37 particles with the Gaussian core exp(−2r²) in a periodic 3D cell

37 identical classical particles lie in a periodic cell of volume 37, which is the primitive cell of a bcc lattice. They and their images interact by v(r) = exp(−2r²). Enclose e₀, the least value of the energy per particle e.

Bounds are rounded outwards (lower ones down, upper ones up). Gaps come from the printed bounds.

The edges are 3.636, 3.636, 3.636, and the wave exp(2πik·x) with indices (n₁ n₂ n₃) has k² = q/8.813, where q = n₁² + n₂² + n₃² + n₁n₂ + n₁n₃ + n₂n₃. Take Ewald's split v = s + w with w = v and s = 0, as this Gaussian is wide, and let a hat denote the Fourier transform. Then e = b + ½ Σ s(r) + ½ Σ m ŵ(k). The first sum is over a particle's partners and images, averaged over particles, and the second over k ≠ 0, with m = |Σ exp(2πik·x)|²/1369. The constant is b = [ŵ(0) − w(0)]/2 = 0.484351. Both sums are nonnegative, so e₀ ≥ 0.4843.

A Bravais lattice fits if its reciprocal basis has integer indices with determinant ±37. The best found are:
basis | q | first three r (partners) | ½ Σ m ŵ | e, at most
(2 2 −1) (1 2 −4) (3 −3 1) | 9, 11, 10 | 1.057 (2), 1.07 (2), 1.1 (2) | 0.02843 | 0.51279
(3 1 −2) (2 −3 2) (1 −3 −1) | 9, 9, 10 | 1.02 (2), 1.021 (2), 1.052 (2) | 0.0349 | 0.5193
(1 0 2) (4 −1 −2) (2 −4 1) | 7, 11, 11 | 0.981 (2), 0.994 (2), 1.076 (2) | 0.0495 | 0.5339
(1 0 2) (3 −3 −1) (3 1 −4) | 7, 10, 13 | 0.943 (2), 1.045 (2), 1.069 (2) | 0.0502 | 0.5346
The best of 304 numerical descents is lower by 0.00091. A particle's nearest partners average 11.4 at 1.00–1.25, 0.11 at 1.27, 0.11 at 1.28–1.29, 0.11 at 1.31, 0.11 at 1.32–1.33 and 0.11 at 1.35, and its verified energy gives e₀ ≤ 0.51188.

Following Delsarte and Yudin, move a function g(x) = Σ g_k cos(2πk·x)/37 from the first sum to the second. Both stay nonnegative if g lies below s summed over images and g_k ≥ −ŵ(k), and the bound rises by [g₀ − g(0)]/2. Linear programs find g, and Taylor bounds on boxes prove the inequality. Gaps are relative to the 0.0275 between b and the upper bound. Unused waves have g_k = 0, so their ½ Σ m ŵ is dropped, which is listed for the best trial on the same scale. The relaxed (dual) optimum can give an unused wave an impossible m ≤ −0.002, and the first with k² < 5.5 is named.
q up to | waves | lower bound | gap | dropped | violated | seconds
3 | 42 | no gain | – | 100% | – | 0.09
6 | 86 | no gain | – | 100% | m(4 0 −2) = −0.0073 | 0.08
10 | 200 | 0.4871 | 90% | 30% | m(4 1 −2) = −0.083 | 0.7
21 | 602 | 0.50705 | 18% | under 0.1% | m(5 1 −3) = −0.096 | 1.0
32 | 1060 | 0.50751 | 16% | under 0.1% | m(5 3 −3) = −0.036 | 2.7
43 | 1720 | 0.50752 | 16% | under 0.1% | m(7 1 −2) = −0.032 | 3.9
So 0.50752 ≤ e₀ ≤ 0.51188.

Some waves of the best certificate, with m averaged over those related by symmetry (uncertified; 0 means zero within the solvers' tolerance):
indices | number | q | k | ŵ | ŵ + g_k | m, relaxed | m, trial
(1 0 0) | 12 | 1 | 0.337 | 1.12 | 1.00 | 0 | 4×10⁻⁶
(1 1 −1) | 6 | 2 | 0.476 | 0.642 | 0.550 | 0 | 2×10⁻⁶
(2 0 −1) | 24 | 3 | 0.583 | 0.367 | 0.295 | 0 | 5×10⁻¹⁰
(2 0 0) | 12 | 4 | 0.674 | 0.210 | 0.156 | 0 | 1×10⁻⁵
(2 1 −1) | 24 | 5 | 0.753 | 0.120 | 0.0782 | 0 | 5×10⁻⁵
(3 −1 −1) | 8 | 6 | 0.825 | 0.0684 | 0.0362 | 0 | 0
(3 0 −1) | 48 | 7 | 0.891 | 0.0391 | 0.0165 | 0 | 0.00031
(2 2 −2) | 6 | 8 | 0.953 | 0.0223 | 0.00491 | 0 | 0.00046
(3 0 0) | 12 | 9 | 1.011 | 0.0128 | 0.0020 | 0 | 0.024
(3 1 −2) | 24 | 9 | 1.011 | 0.0128 | 0.0013 | 0 | 0.037
(3 1 −1) | 24 | 10 | 1.065 | 0.00728 | 0 | 0.089 | 0.13
(4 −1 −1) | 24 | 11 | 1.117 | 0.00416 | 0 | 0.19 | 0.071
(4 0 −2) | 24 | 12 | 1.167 | 0.00238 | 0 | 0.11 | 0.025
(3 2 −2) | 24 | 13 | 1.215 | 0.00136 | 0 | 0.16 | 0.073
(4 0 −1) | 48 | 13 | 1.215 | 0.00136 | 0 | 0.0025 | 0.079
(4 1 −2) | 48 | 15 | 1.305 | 0.000443 | 0.00054 | 0 | 0.0032
Over all waves, and from unrounded values, the trial's ½ Σ (ŵ + g_k) m is 45% of the gap, with 14% from (3 1 −2), and its pairs' s − g is the rest.

The infinite bcc crystal has e = 0.50793. That lies within the enclosure, so no frustration is proved.